Quantum free energy of scalar vibrations on a three-dimensional net with coordination 6 and 8 at T = 1/4

The infinite net has sites A, B and C in each cell (r₁,r₂,r₃). The bonds are A–B(0,−1,0), A–B(1,−1,0), A–C, A–C(−1,0,0), A–C(0,0,−1), A–C(−1,0,−1), B–C, B–C(−1,0,0), B–C(0,0,−1), B–C(−1,0,−1) and their translates, where a bare letter means cell 0. Each site has one displacement u, with mass 1. Bonds have energy ½κ(u − u′)², with κ = 1 on every bond. With ħ and Boltzmann's constant 1, bound W, the excess of the quantum over the classical free energy per mode.

Bounds are rounded outwards (lower ones down, upper ones up), and the gaps between them come from the printed numbers.

W is the mean of g = T ln(sinh y/y), y = 2√x, over the eigenvalues x = ω² of D, the matrix of force constants. As a sum of T ln(1 + x/ν²) over Matsubara frequencies ν, g(x) has derivatives of alternating sign. The absolute entries of D map the site weights (2, 2, 3) to (28, 28, 40), at most 14 times as much, so x ≤ 14.

Summing the squares in a row of Dᵏ gives the diagonal of D²ᵏ.
At A and B, D²: 6² + 6×1² = 42; D⁴: 42² + 4×14² + 2×12² + 4² + 2×3² + 8×2² + 12×1² = 2914; D⁶: 332² + 4×169² + 2×123² + 80² + 2×58² + 8×40² + 12×20² + 4×7² + 12×6² + 2×5² + 8×3² + 12×2² + 8×1² = 286260.
At C, D²: 8² + 8×1² = 72; D⁴: 72² + 8×14² + 4×4² + 8×2² + 8×1² = 6856; D⁶: 688² + 8×169² + 4×88² + 4×44² + 4×40² + 8×20² + 8×7² + 12×6² + 8×3² + 12×2² + 8×1² = 751104.

For k = 0, 1, …, the moments mₖ = ⟨xᵏ⟩ begin 1, 20/3, 52, 1352/3, 4228, 126520/3, 441208, 14371664/3. The means of (14 − x)xᵏ begin 22/3, 124/3, 832/3, 6244/3, 51056/3, 447656/3.

A Gauss, Radau or Lobatto rule replaces the spectrum by a few weighted nodes with the same moments up to order K, fixing none, one or both ends of x's range as nodes. The others are the roots of a polynomial that is orthogonal under the weight which vanishes at those ends. The rule integrates a Hermite interpolant of g, whose remainder has one sign, so rules with a node at 0 give lower bounds and the others upper bounds.
K = 1: Lobatto gives (11/21) g(0) + (10/21) g(14), so W ≥ 0.568.
   Gauss gives g(20/3), so W ≤ 0.708.
K = 2: Radau gives (17/117) g(0) + (100/117) g(39/5), so W ≥ 0.677.
   Radau gives (121/138) g(62/11) + (17/138) g(14) ≈ 0.5474 + 0.1471, so W ≤ 0.695.
K = 3: Lobatto gives (61/728) g(0) + 0.84499 g(208/31) + (169/2373) g(14) ≈ 0 + 0.60047 + 0.08506, so W ≥ 0.6855.
   Gauss, from the roots of 17x² − 234x + 676, gives 0.53911 g(4.1252) + 0.460887 g(9.63954) ≈ 0.265103 + 0.425201, so W ≤ 0.6904.
K = 4: Radau, from the roots of 169x² − 2673x + 9425, gives (393/9425) g(0) + 0.654357 g(5.306) + 0.303945 g(10.51) ≈ 0 + 0.3903 + 0.2980, so W ≥ 0.6883.
   Radau, from the roots of 122x² − 1425x + 3418, gives 0.3735 g(3.372) + 0.5910 g(8.308) + (131/3690) g(14) ≈ 0.1567 + 0.4905 + 0.0424, so W ≤ 0.6896.
K = 5: Lobatto, from the roots of 5127x² − 70996x + 218191, gives 0.02863 g(0) + 0.521823 g(4.60406) + 0.426672 g(9.24341) + 0.0228753 g(14) ≈ 0 + 0.279366 + 0.382121 + 0.027322, so W ≥ 0.68880.
   Gauss, from the roots of 1179x³ − 24184x² + 141957x − 220148, gives 0.203743 g(2.45402) + 0.617475 g(6.69759) + 0.178782 g(11.3607) ≈ 0.066013 + 0.438213 + 0.185028, so W ≤ 0.68926.
K = 6: Radau, from the roots of 55037x³ − 1262799x² + 8743970x − 17742219, gives 0.01755 g(0) + 0.32793 g(3.6351) + 0.52566 g(7.5262) + 0.12886 g(11.783) ≈ 0 + 0.14602 + 0.40624 + 0.13677, so W ≥ 0.68903.
   Radau, from the roots of 131181x³ − 2400918x² + 12408598x − 16372570, gives 0.14394 g(2.0253) + 0.577395 g(5.99153) + 0.265337 g(10.2855) + 0.013323 g(14) ≈ 0.03972 + 0.37733 + 0.25622 + 0.01591, so W ≤ 0.68918.

Gaps are relative to the last row's midpoint, W ≈ 0.689, and some odd K are skipped.
K | W ≥ | W ≤ | gap/W
6 | 0.68903 | 0.68918 | 0.022%
7 | 0.689082 | 0.689138 | 0.0081%
8 | 0.689107 | 0.689128 | 0.0030%
10 | 0.6891174 | 0.6891204 | 0.00044%
12 | 0.68911882 | 0.68911927 | 6.5×10⁻⁵%
These rules and 16 exact moments took 0.1 s. The Wigner–Kirkwood series begins 10/9 − 52/45 + 21632/8505 − 4832/675 ≈ −4.660, with growing terms. At K = 8, knowing only x ≤ 28 gives W ≤ 0.689133, and having no ceiling W ≤ 0.689138, which multiply the gap by 1.2 and 1.5.

Doubling the mass of every B changes the moments to 1, 17/3, 41, 1016/3, 9070/3, …, and K = 12 then gives 0.60138182 ≤ W′ ≤ 0.60138216. The reduced isotopic partition-function ratio r per B has ln r = 3(W − W′)/T, so 1.0528399 ≤ ln r ≤ 1.0528494, where Bigeleisen and Mayer's first-order formula gives 2.00.